Weighted cluster bounds for the spinless t–V model on the star lattice at n = 5/12

Spinless fermions move on an infinite two-dimensional lattice with sites A, B, C, D, E and F in each cell. Each cell's bonds, with the far end's cell offset in brackets, are of two types:
  α (in triangles): A–B, A–C, B–C, D–E, D–F, E–F, with t = 1, V = 2
  β (between triangles): A–D, E–B(1,0), F–C(0,1), with t = 0.5, V = 1
Each site has three bonds.

  H = Σ_bonds [−t T_ij + V n_i n_j],

with T_ij = c†_i c_j + h.c. and n_i = c†_i c_i. There are n = 5/12 fermions per site, or 5/2 per cell, and e is the ground-state energy per site. How well do clusters of 2 to 14 sites bound e from below?

Bounds are rounded outwards (lower ones down, upper ones up). Unless stated otherwise, gaps and percentages come from the printed numbers.

Single bonds. Sharing each site's terms equally among its bonds writes H − μ Σ n_i, with μ = −1.5, as a sum of two-site operators h.
  α, 6 per cell: h = −T_12 + 2 n_1 n_2 + 0.5(n_1 + n_2). With N = 0 to 2 fermions the lowest levels are 0, −0.5 and 3.
  β, 3 per cell: h = −0.5 T_12 + n_1 n_2 + 0.5(n_1 + n_2). The levels are 0, 0 and 2.
A cell has ⟨Σ n_i⟩ = 2.5, so e ≥ [6 × (−0.5) + 3 × (0) − 1.5 × 2.5]/6 = −1.1250.

Upper bounds come from trial states. Uncorrelated sites, filled at random, have energy 125/288. A Hartree–Fock state in a doubled cell (densities that differ by up to 0.19 on equivalent sites) gives e ≤ −0.3902. Separate strips holding 8/9 of the bonds, in matrix-product states of bond dimension 50, give e ≤ −0.3913. A gap is the distance from a lower bound to −0.3913, relative to the energy 125/288 + 0.3913 ≈ 0.8253 gained over the uncorrelated sites.

Anderson's clusters. Averaging a ground state over the lattice's symmetries keeps its energy and gives equivalent terms equal means. All sites are equivalent. So if a cluster operator h has the same total coefficient, for each type of term, as one cell of H − μ Σ n_i, then 6e − 2.5μ = ⟨h⟩, which is at least the lowest level λ of h over all sectors of particle number. Each bound has its own best μ, and a cluster's means refer to a mixture of the lowest states of h with the right density. The table gives the lower bound on e when each total is shared equally, and when the shares are optimized. Sites are named by position, so B10 is site B of cell (1,0).
row | sites | shape | bonds | largest sector | equal weights | optimized | gap | seconds
(a) | A00 B00 D00 | path | 1α 1β | 3 | −0.9718 | −0.8940 | 61% | <0.1
(b) | A00 B00 C00 D00 | triangle, one dangling site | 3α 1β | 6 | −0.6341 | −0.4654 | 9.0% | <0.1
(c) | A00 B00 C00 D00 E00 | triangle, two dangling sites | 4α 1β | 10 | −0.6751 | −0.4654 | 9.0% | 0.1
(d) | A00 D00 E00 F00 C01 | triangle, two dangling sites | 3α 2β | 10 | −0.6266 | −0.4590 | 8.2% | <0.1
(e) | A00 B00 C00 D00 E00 F00 | two triangles | 6α 1β | 20 | −0.4877 | −0.4348 | 5.3% | 0.1
(f) | A00 D00 E00 F00 C01 B10 | triangle, three dangling sites | 3α 3β | 20 | −0.6153 | −0.4533 | 7.5% | <0.1
(g) | A00 B00 C00 D00 E00 F00 C01 | two triangles, one dangling site | 6α 2β | 35 | −0.6229 | −0.4304 | 4.7% | 0.2
(h) | A00 B00 C00 D00 E00 F00 B01 C01 | two triangles, two dangling sites | 7α 2β | 70 | −0.5688 | −0.4303 | 4.7% | 0.4
(i) | A00 B00 C00 D00 E00 F00 C01 B10 | two triangles, two dangling sites | 6α 3β | 70 | −0.6220 | −0.4284 | 4.5% | 0.3
(j) | A00 B00 C00 D00 E00 F00 A01 B01 C01 | three triangles | 9α 2β | 126 | −0.4660 | −0.4213 | 3.6% | 0.3
(k) | A00 D00 E00 F00 A01 B01 C01 D01 B10 | two triangles, three dangling sites | 6α 4β | 126 | −0.6187 | −0.4273 | 4.4% | 0.5
(l) | A00 B00 C00 D00 E00 F00 A01 B01 C01 B10 | three triangles, one dangling site | 9α 3β | 252 | −0.5744 | −0.4197 | 3.4% | 0.8
(m) | A01 D01 E01 F01 C02 F10 A11 B11 C11 D11 | two triangles, four dangling sites | 6α 5β | 252 | −0.6163 | −0.4260 | 4.2% | 0.5
(n) | A00 B00 C00 D00 E00 F00 A01 B01 C01 A10 B10 C10 | four triangles | 12α 3β | 924 | −0.4533 | −0.4144 | 2.8% | 1
(o) | A00 D00 E00 F00 A01 B01 C01 D01 A10 B10 C10 D10 | three triangles, three dangling sites | 9α 5β | 924 | −0.6123 | −0.4188 | 3.3% | 3
(p) | A01 B01 C01 D01 E01 F01 A10 B10 D10 E10 F10 A11 B11 C11 | four triangles, two dangling sites | 13α 4β | 3432 | −0.5066 | −0.4166 | 3.1% | 14
(q) | A01 D01 E01 F01 C02 A10 D10 E10 F10 A11 B11 C11 D11 B20 | three triangles, five dangling sites | 9α 7β | 3432 | −0.6153 | −0.4181 | 3.2% | 7
With equal weights (c), (g), (h), (i), (k), (l), (m), (o), (p) and (q) each lose to some smaller cluster. Optimized, (e) with 6 sites beats every equal-weight row.

Number the sites as listed, from 1. Row (a) has bonds α 12, β 13. Its optimized weights, at μ = −0.58, round to
  h = −6 T_12 − 1.5 T_13 + 12 n_1 n_2 + 3 n_1 n_3 + 2.58 n_1 + 2.74 n_2 − 1.84 n_3.
With 0, 1, 2, … fermions the lowest levels are about 0.00, −3.914, −3.911, 18.48. The proved minimum gives e ≥ [−3.9145 − 0.58 × 2.5]/6 ≥ −0.8941. A separate certificate, not shown, has less rounded coefficients, and its own minimum over all particle numbers gives −0.8940.

Row (d) has bonds α 23 24 34, β 12 45. Its optimized weights, at μ = 2.58, round to
  h = −3.48(T_23 + T_34)/2 − 2.52 T_24 − 1.5(T_12 + T_45)/2 + 7.66(n_2 n_3 + n_3 n_4)/2 + 4.34 n_2 n_4 + 3(n_1 n_2 + n_4 n_5)/2 − 0.47(n_1 + n_5)/2 − 10.02(n_2 + n_4)/2 − 4.99 n_3.
The levels are about 0.00, −9.08, −9.204, −9.208, −7.75, −0.48. The proved minimum gives e ≥ [−9.2083 + 2.58 × 2.5]/6 ≥ −0.4598. A separate certificate with less rounded coefficients gives −0.4590.

Row (e) has bonds α 12 13 23 45 46 56, β 14. Its optimized weights, at μ = 2.74, round to
  h = −4.69(T_12 + T_13 + T_45 + T_46)/4 − 1.31(T_23 + T_56)/2 − 1.5 T_14 + 8.49(n_1 n_2 + n_1 n_3 + n_4 n_5 + n_4 n_6)/4 + 3.51(n_2 n_3 + n_5 n_6)/2 + 3 n_1 n_4 − 6.4(n_1 + n_4)/2 − 10.04(n_2 + n_3 + n_5 + n_6)/4.
The levels are about 0.00, −5.76, −9.460, −9.457, −9.39, −7.50, −1.44. The proved minimum gives e ≥ [−9.4604 + 2.74 × 2.5]/6 ≥ −0.4351. A separate certificate with less rounded coefficients gives −0.4348.

Row (j) has bonds α 12 13 23 45 46 56 78 79 89, β 14 69. In its certificate, at μ = 2.74, h is the sum over rows of the coefficient times the average of the operators.
operators | equal share | mean at equal shares (uncertified) | optimized coefficient, rounded
T_ij on α bonds, total −6:
  T_12, T_13, T_79, T_89 | 4/9 | 0.41 | −2.29
  T_23, T_78 | 2/9 | 0.84 | −0.68
  T_45, T_56 | 2/9 | 0.63 | −1.75
  T_46 | 1/9 | 0.19 | −1.28
n_i n_j on α bonds, total 12:
  n_1 n_2, n_1 n_3, n_7 n_9, n_8 n_9 | 4/9 | 0.11 | 4.54
  n_2 n_3, n_7 n_8 | 2/9 | 0.00 | 1.83
  n_4 n_5, n_5 n_6 | 2/9 | 0.07 | 3.65
  n_4 n_6 | 1/9 | 0.21 | 1.98
n_i, total −16.44:
  n_1, n_9 | 2/9 | 0.37 | −3.37
  n_2, n_3, n_7, n_8 | 4/9 | 0.42 | −5.26
  n_4, n_6 | 2/9 | 0.47 | −5.43
  n_5 | 1/9 | 0.38 | −2.38
The terms that leave no choice add −1.5(T_14 + T_69)/2 + 3(n_1 n_4 + n_6 n_9)/2.
The levels are about 0.00, −4.82, −7.22, −9.376, −9.381, −9.380, −9.20, −8.05, −5.61, −1.44. The proved minimum gives e ≥ [−9.3807 + 2.74 × 2.5]/6 ≥ −0.4218. A separate certificate with less rounded coefficients gives −0.4213. Equal weights let ⟨T_23⟩ exceed ⟨T_46⟩ by 0.65, and the optimum brings both to about 0.55.

Reweighting (j) gains 0.0447, or 60% of its gap at equal weights. By the unrounded bounds of separate runs, reweighting only T_ij gives 86% of that gain, only n_i n_j gives 54% and only n_i gives 5%. Reweighting all but T_ij gives 84%, all but n_i n_j gives 99% and all but n_i gives 92%.

The gap 0.0300 of (j) splits among the terms of H by the difference of their uncertified means:
term | coefficient per site | mean in the bound | in the best trial state | part of the gap
T_ij on α bonds | −1 | 0.5481 | 0.5673 | −0.019
T_ij on β bonds | −0.25 | 0.3919 | 0.2463 | 0.036
n_i n_j on α bonds | 2 | 0.0873 | 0.0848 | −0.005
n_i n_j on β bonds | 0.5 | 0.1006 | 0.1362 | 0.018

Result: −0.4144 ≤ e ≤ −0.3913, a gap of 2.8%. The lower bound comes from row (n), by a separate certificate that is not shown.